Is there a gap in a qutrit chain with the moves 011 ↔ 101 and 022 ↔ 202?

Each site of an infinite chain has the states |0⟩, |1⟩, |2⟩, and H = Σhᵢ, where hᵢ acts on 3 consecutive sites as P₁ + P₂ + P₃, with orthogonal projectors on
P₁: 3|011⟩ + |101⟩
P₂: 3|022⟩ − |202⟩
P₃: the span of |002⟩, |212⟩
Bound Δ, the infimum of the positive spectrum over all finite defects and domain walls between zero-energy states.

All bounds are rounded outwards (lower ones down, upper ones up). The percentage width comes from the printed bounds.

The moves conserve the counts N(1) and N(2). Up to period 3, the repeating patterns on which no term acts are 0, 1, 2, 001, 012, 021 and 112.

Upper bounds. H maps a finite defect in such patterns only to other shapes and positions of it, and any positive level among these is at least Δ. A search of hundreds of defects for low levels gave these examples:
- …111 0022 000… and …111 0202 000… form a closed class, which stays in place. On it 10H = [[19,−3], [−3,1]]. Here the lowest level is (10 − 3√10)/10 ≤ 0.05132.
- …111 00222 000…, …111 02022 000…, …111 02202 000…, …111 20202 000… and …111 20022 000… form a closed class, which stays in place. On it 10H = [[19,−3,0,0,0], [−3,10,−3,0,0], [0,−3,10,−3,0], [0,0,−3,2,−3], [0,0,0,−3,19]]. Here the lowest level is at most 0.04613, a root of 10000x⁴ − 40000x³ + 50100x² − 20200x + 829.
- …111 002222 000… belongs to a closed class of 9 shapes, which stays in place. Here the lowest level is at most 0.04550, a root of 10000x⁴ − 40000x³ + 49200x² − 18400x + 739.
- …222 0022 000… reaches more than 1000 shapes. Keeping 3, 10, 40, 200, 1000 of them, always adding the narrowest neighbour (widths up to 5, 7, 11, 22, 47), and minimizing ⟨H²⟩/⟨H⟩, which ignores zero modes, gives Δ ≤ 0.249, 0.0546, 0.0454065, 0.0454059, 0.0454059.

On 4 sites, h₁+h₂ splits the strings on which it acts into connected classes:
0002 (and 10 more with this spectrum): 1
0011 0101 (and 6 more with this spectrum): [[9,3], [3,1]]/10, eigenvalues 0, 1
0022 0202: [[19,−3], [−3,1]]/10, characteristic polynomial 10x² − 20x + 1, eigenvalues (10 − 3√10)/10, (10 + 3√10)/10
0111 1011 1101 (and 1 more with this spectrum): [[9,3,0], [3,10,3], [0,3,1]]/10, eigenvalues 0, 7/10, 13/10

On 5 sites, h₁+h₂+h₃ has these lowest classes:
00111 01011 01101 10011 10101: [[9,3,0,0,0], [3,10,3,0,0], [0,3,10,0,3], [0,0,0,9,3], [0,0,3,3,2]]/10, characteristic polynomial x(100x² − 150x + 53)(100x² − 250x + 153), eigenvalues 0, (15 − √13)/20, (15 + √13)/20, (25 − √13)/20, (25 + √13)/20
00220 02020 (and 2 more with this spectrum): [[19,−3], [−3,1]]/10, characteristic polynomial 10x² − 20x + 1, eigenvalues (10 − 3√10)/10, (10 + 3√10)/10
00222 02022 02202 20022 20202: [[19,−3,0,0,0], [−3,10,−3,0,0], [0,−3,10,0,−3], [0,0,0,19,−3], [0,0,−3,−3,2]]/10, characteristic polynomial (x − 2)(10000x⁴ − 40000x³ + 50100x² − 20200x + 829), eigenvalues 0.0461, 0.717, 1.28, 1.95, …
01110 10110 11010 (and 5 more with this spectrum): [[9,3,0], [3,10,3], [0,3,1]]/10, eigenvalues 0, 7/10, 13/10
01111 10111 11011 11101 (and 1 more with this spectrum): [[9,3,0,0], [3,10,3,0], [0,3,10,3], [0,0,3,1]]/10, characteristic polynomial x(x − 1)(50x² − 100x + 41), eigenvalues 0, (10 − 3√2)/10, 1, (10 + 3√2)/10
21022 21202: [[9,−3], [−3,11]]/10, characteristic polynomial 10x² − 20x + 9, eigenvalues (10 − √10)/10, (10 + √10)/10

Lower bounds. Let εₘ be the least nonzero level of m consecutive terms with open ends. Terms more than 2 apart commute, so their products are ≥ 0, and ‖h‖ ≤ 1. Squaring the block and adding its translates, as Knabe did, then gives Δ ≥ (mεₘ − 2²)/(m − 2), which no length below makes positive. More flexibly, a semidefinite program makes Σᵢⱼhᵢhⱼ/(m − |i − j|) − γΣhᵢ/m + Y⊗1 − 1⊗Y ≥ 0 on the block, where Y acts on the excited states of m − 1 terms, within each class of strings that they connect. Over all translates Y cancels and only distant products are missing, so H² ≥ γH and Δ ≥ γ.
m | largest matrix | εₘ ≥ | in the class of | unknowns in Y | γ | seconds
3 | 5 | 0.0461 | 00222 | 27 | fails (≈ −0.085) | 0.04
4 | 9 | 0.0454 | 002222 | 137 | 0.0454058 | 0.6
5 | 14 | 0.0454 | 0022222 | – | not run | 0.07

What mattered at m = 4. Each version of that inequality is limited by a worst block state (uncertified), whose products at distance 0, 1, … add up to about the best γ, in units of its energy. With Y = 0 it has <1, 3, 48, 49% of its energy on successive terms, whereas Y forces equal shares.
version | % of its energy in the leading parts of h | products by distance | γ
Y = 0 | P₂: 52, P₃: 48 | 1.000, −1.240, −0.044, ≈0 | none
no products beyond distance 2 | P₂: 50, P₃: 50 | 1.0000, −0.9376, −0.0179 | 0.04454
full | P₂: 51, P₃: 49 | 1.0000, −0.9428, −0.0118, ≈0 | 0.0454058

So 0.0454058 ≤ Δ ≤ 0.0454059, a width of under 0.001% of the upper bound.